Is there a complete gap above band 1 of a rectangular lattice with plane group p2mm?

An atom in the infinite continuum has H = −∇² + V with

V = cos y + 1.5 cos x cos y − 0.4 cos 2x.

The coordinates are the phases bᵢ·r of the cell's reciprocal basis, so ∇² = ∂x² + 1.5∂y², with energies in units of ħ²b₁²/2m. Reciprocal vectors G = (h, j) have integer entries, and |G|² = h² + 1.5j². Bound Δ = min E₂(k) − max E₁(k), over the whole Brillouin zone of the primitive cell.

Bounds are rounded outwards (lower ones down, upper ones up), and squared distances are rounded up. Percentages and bounds on Δ come from the printed numbers, unless marked “before rounding” or “by slope”.

Term by term, V ≥ v = −(1×1 + 1.5×1 + 0.4×1) = −2.9. Treated as separate oscillators (uncertified), the wells give Δ ≈ 1.3.

well at (in units of π) | per primitive cell | V | curvatures κ | quanta √(2κ) | lowest level
(0, 1) | 1 | −2.90 | 3.10, 3.75 | 2.49, 2.74 | −0.29
(1, 0) | 1 | −0.90 | 0.750, 3.10 | 1.22, 2.49 | 0.96

Symmetry and time reversal leave 1/4 of the zone, a quadrilateral with corners Γ = (0, 0), X = (1/2, 0), Y = (0, 1/2) and S = (1/2, 1/2), where |k|² ≤ 5/8. Plane waves up to a cutoff give upper bounds. On the rest H(k) ≥ d(G) = (|G| − |k|max)² − 2.9. If every d exceeds 0.6, subtracting Σ V|G⟩⟨G|V/(d − 0.6) over them (Schur) gives a lower matrix, whose levels below 0.6 are lower bounds at every k. Where a coarse search puts the edges, the two matrices give:

G² up to | waves | least d | E₁ at S | E₂ at X
4 | 11 | (√5.5 − 0.791)² − 2.9 ≈ −0.5 | ≤ −0.475, no lower bound | ≤ 0.186, no lower bound
9 | 23 | (√10 − 0.791)² − 2.9 ≈ 2.7 | [−0.695, −0.636] | [0.1382, 0.1433]
17.5 | 51 | (√22 − 0.791)² − 2.9 ≈ 12.3 | [−0.65722, −0.65710] | [0.141890, 0.141901]

With 51 waves, the symmetry points and corners show that Δ ≤ 0.142 + 0.658 = 0.8:

k | levels for V = 0 | E₁ | E₂
Γ | 0, 1 (×2) | [−0.717, −0.716] | [0.418, 0.419]
X | 1/4 (×2) | [−0.683, −0.682] | [0.141, 0.142]
Y | 3/8 (×2) | [−0.682, −0.681] | [0.520, 0.521]
S | 5/8 (×4) | [−0.658, −0.657] | [0.421, 0.422]

In between, use that H(k) − |k|² is affine in k. Cut the domain into six cells and freeze the lowest state of each centre. Its energy is at least E₁ and convex in k, so the corners prove E₁ ≤ −0.575:

corners | top Ritz value there
Γ, (0, 1/4), (1/4, 1/4) | −0.676, −0.684, −0.652
Γ, X, (1/4, 1/4) | −0.655, −0.602, −0.648
(0, 1/4), Y, (1/4, 1/4) | −0.682, −0.627, −0.651
(1/4, 1/4), Y, S | −0.638, −0.613, −0.575
(1/4, 1/4), X, (1/2, 1/4) | −0.643, −0.636, −0.650
(1/4, 1/4), (1/2, 1/4), S | −0.640, −0.650, −0.601

For E₂, cut the domain afresh, and in each cell add to the lower matrix a large multiple of the projector on the centre's lowest state. That has rank one, so the least eigenvalue μ is still at most E₂. For any point c, μ − |k − c|² is concave in k, so its least value at the corners bounds the whole cell. With rounded entries this gives E₂ ≥ 0.122:

corners | μ there | c | squared distance to c | least difference
Γ, Y, S | 0.410, 0.499, 0.324 | (0.28, 0.28) | 0.196, 0.151, 0.121 | 0.203
Γ, (1/4, 0), (1/4, 1/4) | 0.417, 0.246, 0.317 | (0.25, 0.03) | 0.064, 0.002, 0.073 | 0.244
(1/4, 0), (3/8, 0), (3/8, 1/8) | 0.244, 0.169, 0.189 | (0.38, 0.01) | 0.018, 0.001, 0.020 | 0.168
(1/4, 0), (3/8, 1/8), (1/4, 1/4) | 0.247, 0.186, 0.326 | (3/8, 1/8) | 0.040, 0, 0.040 | 0.186
(1/4, 1/4), X, S | 0.306, 0.135, 0.413 | (0.5, 0.06) | 0.117, 0.006, 0.291 | 0.122
(3/8, 0), X, (3/8, 1/8) | 0.168, 0.134, 0.190 | X | 0.016, 0, 0.040 | 0.134

Conversely, E₁ ≥ −0.65722 at S and E₂ ≤ 0.141901 at X, so Δ ≤ 0.799121. The slack is the distance to that, as a share of its size. Now bisect the worst cell repeatedly, each half keeping its parent's bound if that is better. Here the corner values and distances aren't rounded. For comparison, the last column uses only that √(E + 2.9) has slope at most 1 in k, with at least as many cells.

cells | max E₁ ≤ | min E₂ ≥ | Δ ≥ | slack | time | Δ ≥, by slope
2 + 2 | −0.450 | 0.110 | 0.560 | 30% | 12 ms | −1.961
6 + 6 | −0.575 | 0.129 | 0.704 | 12% | 49 ms | −0.827
24 + 24 | −0.6497 | 0.1418 | 0.7915 | 0.95% | 0.2 s | 0.047
100 + 24 | −0.65709 | 0.14186 | 0.79895 | 0.021% | 0.5 s | 0.496

So 0.79895 ≤ Δ ≤ 0.799121, and the gap is complete. Before rounding, the cutoff's uncertainty in the two levels behind the upper bound makes up 76% of this interval. Discarding the cells whose bounds rule them out puts the maximum within 0.11 of S and the minimum within 0.02 of X, up to symmetry, so the gap is indirect. The oscillator estimate is about 1.6 times the gap.

The same proof at other depths gives:

V scaled by | max E₁ | min E₂ | Δ
0.25 | [0.378, 0.379] | [0.242, 0.243] | [−0.137, −0.135]
0.5 | [0.077, 0.078] | [0.221, 0.222] | [0.143, 0.145]
0.75 | [−0.270, −0.269] | [0.187, 0.188] | [0.456, 0.458]
1 | [−0.65722, −0.65709] | [0.14186, 0.141901] | [0.79895, 0.799121]

The gap opens between 0.25 and 0.5 times this depth.